Cutting planes from counting electrons and coupling spins: 5 electrons in 5 orbitals of V(NO)S⁺

V(NO)S⁺, bent to 120°. It lies in the xy plane. Bond lengths in Å: N–O 1.17. We keep 5 electrons in 5 localized ROHF/def2-SVP orbitals of the quartet, and freeze the other 48. Filled in the mean field: 1 = πz(N–O). Half filled: 2 = π*(N–O), 3 = d(V), 4 = d′(V). Empty: 5 = πz*(N–O).

H = Σ h_pq E_pq + ½ Σ (pq|rs)(E_pq E_rs − δ_qr E_ps), where E_pq = a_p†a_q + b_p†b_q, and a and b annihilate up and down electrons. Our bounds are for this finite model, defined by these rounded integrals, with h_pq = h_qp, (pq|rs) = (qp|rs) = (rs|pq) and all others zero. All energies are in millihartree.
h11 = −2502, h22 = −2233, h33 = −2125, h44 = −2049, h55 = −2131, h13 = −13, h15 = −34, h24 = −19, h35 = −95
(11|11) = 600, (11|22) = 497, (11|33) = 272, (11|44) = 218, (11|55) = 537, (22|22) = 512, (22|33) = 294, (22|44) = 254, (22|55) = 487, (33|33) = 600, (33|44) = 614, (33|55) = 349, (44|44) = 727, (44|55) = 305, (55|55) = 556
(12|12) = 16, (13|13) = 31, (15|15) = 161, (23|23) = 4, (24|24) = 1, (25|25) = 18, (34|34) = 21, (35|35) = 85, (45|45) = 3
(11|13) = −51, (11|15) = −46, (11|24) = 3, (11|35) = 111, (22|13) = −21, (22|15) = 1, (22|24) = 3, (22|35) = 78, (33|13) = 39, (33|15) = 32, (33|24) = −4, (33|35) = −116, (44|13) = 46, (44|15) = 36, (44|24) = −8, (44|35) = −143, (55|13) = −8, (55|15) = 41, (55|24) = 2, (55|35) = 76
(12|23) = −1, (13|15) = 63, (13|24) = −1, (13|35) = −24, (14|34) = 2, (15|24) = −2, (15|35) = −12, (23|25) = 7, (24|35) = 3, (25|34) = 1, (34|45) = −8

How far can a lower bound on the energy E of the lowest quartet be raised by linear inequalities that can be derived by hand, with no new matrix conditions? The variational 2-RDM (two-electron reduced density matrix) lower bound, or bootstrap, is a semidefinite program. Its unknowns are the one- and two-body moments (expectation values), and it minimizes ⟨H⟩ under conditions that the true state meets. The moments that it finds, the minimizer, need not be those of any state. They can be taken real, and averaged over spin rotations and the changes of orbitals' signs that leave H unchanged. For an open shell, averaging over rotations makes the program smaller but the bound weaker. We start with the sum rules ⟨N⟩ = 5, ⟨E_pq N⟩ = 5⟨E_pq⟩ and ⟨S²⟩ = 15/4, and with ⟨O†O⟩ ≥ 0 for every O that removes two electrons (the P condition), adds two (Q) or moves one (G). At each step we try several further conditions, and keep the cheapest that gains at least two thirds as much as the best.

For orbital 1, say, n1 = E11, m1 = 2 − n1, q1 = n1 − 1, S1 is its spin, and z1, s1 and d1 project on zero, single and double occupation. A configuration lists the number of electrons in each orbital. The upper bound comes from a trial state, here the lowest quartet eigenvector, at −7786.980. Its main configurations, with their weights rounded down, are 21110 94.4%, 01112 3.4%, 11111 0.99%, 01211 0.73%, 11210 0.28%, 21011 0.06%. Numbers are computed in floating point unless they are called proved. Proved bounds are rounded outwards. Unproved energies and gains can be off by 1 in their last digit, as we round them so that they add up. Working uses the printed numbers, an expectation value given without working uses the unrounded moments, and a 0 may be a small number rounded.

Step 1. P, Q and G give −7797.204, which leaves a gap of 10.224. We show a few of the moments, rounded, in units of 10⁻⁴. We mostly pick ones that differ a lot from the trial state's, or that a test below depends on.
moment | meaning | trial state | minimizer
z1 | πz(N–O) empty | 414 | 583
S1·S2 | spin correlation of πz(N–O) and π*(N–O) | 32 | 249
S1·S4 | spin correlation of πz(N–O) and d′(V) | 31 | 285
S2·S5 | spin correlation of π*(N–O) and πz*(N–O) | 27 | 269
S3·S5 | spin correlation of d(V) and πz*(N–O) | −73 | −425
E53 | an electron from d(V) to πz*(N–O) | −4 | 634
E51² | a pair from πz(N–O) to πz*(N–O) | −3589 | −4112
Against the trial state, the minimizer changes the terms of H that move no electrons by +33.33. Among the others, it saves most on moving an electron from d(V) to πz*(N–O) (−27.95), then a pair from πz(N–O) to πz*(N–O) (−8.42).

To find the numbered tests, we scan thousands of simple inequalities at the minimizer, and pick a few that it breaks, favouring short ones with a large estimated gain.

(1) The spin of π*(N–O) can couple to πz(N–O) only while that holds one electron, and S1·S2 is −¾ in a singlet and ¼ in a triplet. So S1·S2 ≤ ¼ s1.
⟨¼ s1 − S1·S2⟩ = ¼(111) − 249 ≈ −221, which is impossible. The trial state gives 0.2.

(2) While πz(N–O) holds one electron, the other orbitals have spin 1 or 2, to make 3/2 in all. Then S1·S = ½(S² + S1² − (S − S1)²) is 5/4 or −¾. So S1·S ≤ (5/4) s1.
⟨S1·S⟩ = ⟨¾ s1 + S1·S2 + S1·S3 + S1·S4 + S1·S5⟩ = ¾(111) + 249 + 92 + 285 + 3 ≈ 712
⟨(5/4) s1 − S1·S⟩ = (5/4)(111) − 712 ≈ −573, which is impossible. The trial state gives 3.1.

(3) Let T = S2 + S4, the spin of π*(N–O) and d′(V), and R = S − T. They must couple to spin 3/2, so T·S = ½(S² + T² − R²) is 0 if T² = 0, and otherwise has these ranges: T² = ¾, −¾ to 5/4; T² = 2, −3/2 to 5/2. So 1 + 2 T² − 2 T·S ≥ 0.
⟨T·R⟩ = ⟨S1·S2 + S2·S3 + S2·S5 + S1·S4 + S3·S4 + S4·S5⟩ = 249 + 2373 + 269 + 285 + 2380 + 243 = 5799
With T·S = T² + T·R, ⟨1 + 2 T² − 2 T·S⟩ = ⟨1 − 2 T·R⟩ = 10000 − 2(5799) = −1598, which is impossible. The trial state gives 0.6.

A condition's cost is its number of Lagrange multipliers: one for an equation or inequality, and r(r + 1)/2 for each spin block with r rows, which makes 1000 for P, Q and G. Its gain is the rise in the bound when we add it and solve again.
condition | cost | gain
(1) alone | 1 | 1.443
(2) alone | 1 | 2.161
(3) alone | 1 | 4.131
(1), (2) and (3) | 3 | 4.904
(2) for every choice of orbitals | 5 | 4.412
(3) for every choice of orbitals | 10 | 5.111
(1) for every choice of orbitals | 20 | 4.798
We keep (3) alone, and the gap falls to 6.093.

Step 2.
moment | meaning | trial state | minimizer
q3n5 | excess electrons in d(V) times electrons in πz*(N–O) | 65 | −277
S1·S2 | spin correlation of πz(N–O) and π*(N–O) | 32 | 242
S2·S5 | spin correlation of π*(N–O) and πz*(N–O) | 27 | 221
S4·S5 | spin correlation of d′(V) and πz*(N–O) | 20 | −217
E53 | an electron from d(V) to πz*(N–O) | −4 | 351

(4) An odd number of electrons in π*(N–O) leaves a net spin. With Y = q2 and T = 2 S1 − S2, Y + 2Tz is odd, so its square is at least 1, and averaging over rotations gives 3Y² + 4T² ≥ 3.
⟨Y²⟩ = ⟨1 − s2⟩ = 10000 − 9882 = 118
⟨T²⟩ = ⟨3 s1 + ¾ s2 − 4 S1·S2⟩ = 3(111) + ¾(9882) − 4(242) = 6776.5
⟨3Y² + 4T² − 3⟩ = 3(118) + 4(6776.5) − 30000 = −2540, which is impossible. The trial state gives 1038. Mixing in 2540/3578 ≈ 71% of the trial state would repair it, so alone it can close at most that much of the gap.

(5) The spin of π*(N–O) can couple to πz*(N–O) only while that holds one electron. So S2·S5 ≤ ¼ s5.
⟨¼ s5 − S2·S5⟩ = ¼(152) − 221 = −183, which is impossible. The trial state gives 18.2.

(6) An orbital that is empty or doubly occupied acts as a spin ½ (Anderson's pseudospin), which adding a pair flips. W = ¼[(n3 − 1)(n5 − 1) + (E35² + E53²)] is a product of the pseudospins of d(V) and πz*(N–O). It is ¼ or −¾ if neither is singly occupied, and otherwise 0. So W ≥ −¾(1 − s3).
⟨¾(1 − s3) + W⟩ = ⟨¾ − ¼ q3 − ¾ s3 + ¼ q3n5 + ½ E53²⟩ = 7500 − ¼(104) − ¾(9873) + ¼(−277) + ½(−143) = −71.5, which is impossible. The trial state gives 80. So alone it can close at most 71.5/151.5 ≈ 47% of the gap.

condition | cost | gain
(4) alone | 1 | 0.536
(5) alone | 1 | 0.282
(6) alone | 1 | 0.121
(2) for every choice of orbitals | 5 | 1.151
(4) for every choice of orbitals | 20 | 0.609
(5) for every choice of orbitals | 20 | 1.355
(6) for every choice of orbitals | 20 | 0.121
(1) for every choice of orbitals | 20 | 1.355
We keep (2) for every choice of orbitals, and the gap falls to 4.942.

Step 3.
moment | meaning | trial state | minimizer
m1q3 | holes in πz(N–O) times excess electrons in d(V) | 175 | −166
S1·S4 | spin correlation of πz(N–O) and d′(V) | 31 | −134
S4·S5 | spin correlation of d′(V) and πz*(N–O) | 20 | 182
E53 | an electron from d(V) to πz*(N–O) | −4 | 338
E31² | a pair from πz(N–O) to d(V) | −44 | 42

(7) W = ¼[(n1 − 1)(n3 − 1) + (E13² + E31²)] is a product of the pseudospins of πz(N–O) and d(V). It is ¼ or −¾ if neither is singly occupied, and otherwise 0. So W ≤ ¼(1 − s3).
⟨¼(1 − s3) − W⟩ = ⟨¼ − ¼ q3 − ¼ s3 + ¼ m1q3 − ½ E31²⟩ = 2500 − ¼(66) − ¼(9888) + ¼(−166) − ½(42) = −51, which is impossible. The trial state gives 70. So alone it can close at most 51/121 ≈ 42% of the gap.

(8) Let F be the part of H on πz(N–O), d(V) and πz*(N–O), with the mean field of electrons outside (1 in orbital 2, 1 in orbital 4), which makes h11 = −1795, h33 = −1229.5, h55 = −1349.5, h13 = 11.5, h15 = 3 and h35 = −159.5.
Diagonalizing it for each number of electrons and spin that can occur there, and rounding down to eighths, shows that F is at least: (0, 0) 0, (1, ½) −1795.375, (2, 0) −3053.625, (2, 1) −2889.75, (3, ½) −3745.625, (3, 3/2) −3493, (4, 0) −3973.125, (4, 1) −3881, (5, ½) −3667.375, (6, 0) −2914.
With X = n1 + n3 + n5 − 3 and T = S1 + S3 + S5, it follows that F ≥ L = −3809 − 485 X + 245 X² + 84 T². This is a subsystem constraint.
As plain numbers, the minimizer has ⟨F⟩ = −3747.34, ⟨X⟩ = 0.0043, ⟨X²⟩ = 0.0067 and ⟨T²⟩ = 0.768, so ⟨F − L⟩ = −3747.34 + 3809 + 485(0.0043) − 245(0.0067) − 84(0.768) ≈ −2.41, which is impossible. The trial state gives 0.46. So alone it can close at most 2.41/2.87 ≈ 84% of the gap.

(9) W = S3·S5 − 3 S4·S5 vanishes unless πz*(N–O) has an unpaired electron. If only orbital 3 has one too, W ≥ −¾, and if only 4 has, W ≥ −¾. If both have, W is −½ in the quartet and ½ ± ½√13 in the doublets. So, rounding down, W ≥ −(11/8) s5.
⟨(11/8) s5 + S3·S5 − 3 S4·S5⟩ = (11/8)(292) + (−93) − 3(182) = −237.5, which is impossible. The trial state gives 115. So alone it can close at most 237.5/352.5 ≈ 67% of the gap.

condition | cost | gain
(7) alone | 1 | 0.145
(8) alone | 1 | 0.274
(9) alone | 1 | 0.068
(7) for every choice of orbitals | 20 | 0.164
(5) for every choice of orbitals | 20 | 0.353
(1) for every choice of orbitals | 20 | 0.353
(9) for every choice of orbitals | 60 | 0.107
We keep (8) alone, and the gap falls to 4.668.

Step 4.
moment | meaning | trial state | minimizer
d5 | πz*(N–O) doubly occupied | 342 | 421
z1 | πz(N–O) empty | 414 | 517
S1·S4 | spin correlation of πz(N–O) and d′(V) | 31 | −144
S4·S5 | spin correlation of d′(V) and πz*(N–O) | 20 | 198
E53 | an electron from d(V) to πz*(N–O) | −4 | 360
Against the trial state, the minimizer changes the terms of H that move no electrons by +12.24. Among the others, it saves most on moving an electron from d(V) to πz*(N–O) (−7.50), then a pair from πz(N–O) to πz*(N–O) (−4.76), then an electron from πz(N–O) to πz*(N–O) (−3.60).

(10) The spin of d′(V) can couple to πz*(N–O) only while that holds one electron. So S4·S5 ≤ ¼ s5.
⟨¼ s5 − S4·S5⟩ = ¼(355) − 198 ≈ −109, which is impossible. The trial state gives 25. So alone it can close at most 109/134 ≈ 81% of the gap.

(11) W = S1·S4 − S1·S3 vanishes unless πz(N–O) has an unpaired electron. If only orbital 4 has one too, W ≥ −¾, and if only 3 has, W ≥ −¼. If both have, W is 0 in the quartet and ±½√3 in the doublets. So, rounding down, W ≥ −⅞ s1.
⟨⅞ s1 + S1·S4 − S1·S3⟩ = ⅞(150) + (−144) − 86 ≈ −99, which is impossible. The trial state gives 156. So alone it can close at most 99/255 ≈ 39% of the gap.

(12) Let T = S1 + S4, the spin of πz(N–O) and d′(V), and R = S − T. They must couple to spin 3/2, so T·S = ½(S² + T² − R²) is 0 if T² = 0, and otherwise has these ranges: T² = ¾, −¾ to 5/4; T² = 2, −3/2 to 5/2. So 1 + 2 T² − 2 T·S ≥ 0.
⟨T·R⟩ = ⟨S1·S2 + S1·S3 + S1·S5 + S2·S4 + S3·S4 + S4·S5⟩ = 125 + 86 + 9 + 2453 + 2446 + 198 = 5317
With T·S = T² + T·R, ⟨1 + 2 T² − 2 T·S⟩ = ⟨1 − 2 T·R⟩ = 10000 − 2(5317) = −634, which is impossible. The trial state gives 2.1.

condition | cost | gain
(10) alone | 1 | 0.140
(11) alone | 1 | 0.082
(12) alone | 1 | 0.207
(12) for every choice of orbitals | 10 | 0.370
(10) for every choice of orbitals | 20 | 0.418
(5) for every choice of orbitals | 20 | 0.418
(1) for every choice of orbitals | 20 | 0.418
(11) for every choice of orbitals | 60 | 0.086
We keep (12) for every choice of orbitals, and the gap falls to 4.298.

Step 5.
moment | meaning | trial state | minimizer
n5 | electrons in πz*(N–O) | 863 | 1230
q4 | excess electrons in d′(V) | 0 | −102
q2n5 | excess electrons in π*(N–O) times electrons in πz*(N–O) | 0 | 202
S2·S5 | spin correlation of π*(N–O) and πz*(N–O) | 27 | 167
E53 | an electron from d(V) to πz*(N–O) | −4 | 368

(13) X = q3 + n5 − 2 q2 − q4 takes integer values, so X² ≥ X.
⟨X⟩ = ⟨q3 + n5 − 2 q2 − q4⟩ = −4 + 1230 − 2(44) − (−102) = 1240
⟨X²⟩ = ⟨6 + n5 − 4 s2 − s3 − s4 + 2 d5 − 4 q2q3 + 4 q2q4 − 4 q2n5 − 2 q3q4 + 2 q3n5 − 2 q4n5⟩ = 60000 + 1230 − 4(9894) − 9851 − 9897 + 2(409) − 4(4) + 4(−80) − 4(202) − 2(−22) + 2(−261) − 2(46) = 1010
⟨½X(X − 1)⟩ = ½(1010) − ½(1240) = −115, which is impossible. The trial state gives 414. So alone it can close at most 115/529 ≈ 22% of the gap.

(14) W = ¼[(n4 − 1)(n5 − 1) + (E45² + E54²)] is a product of the pseudospins of d′(V) and πz*(N–O). It is ¼ or −¾ if neither is singly occupied, and otherwise 0. So W ≤ ¼(1 − s4).
⟨¼(1 − s4) − W⟩ = ⟨¼ + ¼ q4 − ¼ s4 − ¼ q4n5 − ½ E54²⟩ = 2500 + ¼(−102) − ¼(9897) − ¼(46) − ½(1) = −11.75, which is impossible. The trial state gives 0.

condition | cost | gain
(13) alone | 1 | 0.052
(14) alone | 1 | 0.011
(13) and (14) | 2 | 0.052
(14) for every choice of orbitals | 20 | 0.030
(10) for every choice of orbitals | 20 | 0.152
(5) for every choice of orbitals | 20 | 0.152
(13) for every choice of orbitals | 60 | 0.052
We keep (10) for every choice of orbitals, and the gap falls to 4.146.

Erdahl's T1 condition is ⟨O†O + OO†⟩ ≥ 0 for any sum O of products of three annihilators. The three-body terms cancel. T2 is like T1, but for products of a creator followed by two annihilators. T2′ extends T2 by letting each of its two squares add its own single annihilators, on any of the same orbitals, to O.
These five additions cost 37, and close 59% of the gap. Leaving out each addition in turn would lose 0.000, 0.164, 0.307, 0.104 and 0.152. So (3) could now be dropped. For comparison, P, Q and G would leave 1.132 with all of T1 at a cost of 875, or 0.056 with all of T2′ at a cost of 10455. On top of all of T2′, our inequalities would still gain 0.044, so it doesn't imply them all.

For the member of the multiplet with Sz = S, which S₊ annihilates, instead of the average over rotations, P, Q and G alone would cost 2795 and leave an energy gap of 0.000.

For the conditions that we kept, the Lagrange multipliers write H as a constant plus terms with nonnegative expectation values (a sum-of-squares certificate, too long to print). Rounding them and the trial state, checking in exact arithmetic and rounding the result outwards proves −7791.127 ≤ E ≤ −7786.980.
Evaluating the certificate in the trial state shows where the remaining gap is, rounded so as to add up: 1.122 in P, 0.352 in Q, 2.434 in G, 0.001 in (3), 0.011 in (2) for every choice of orbitals, 0.087 in (8), 0.057 in (12) for every choice of orbitals and 0.082 in (10) for every choice of orbitals.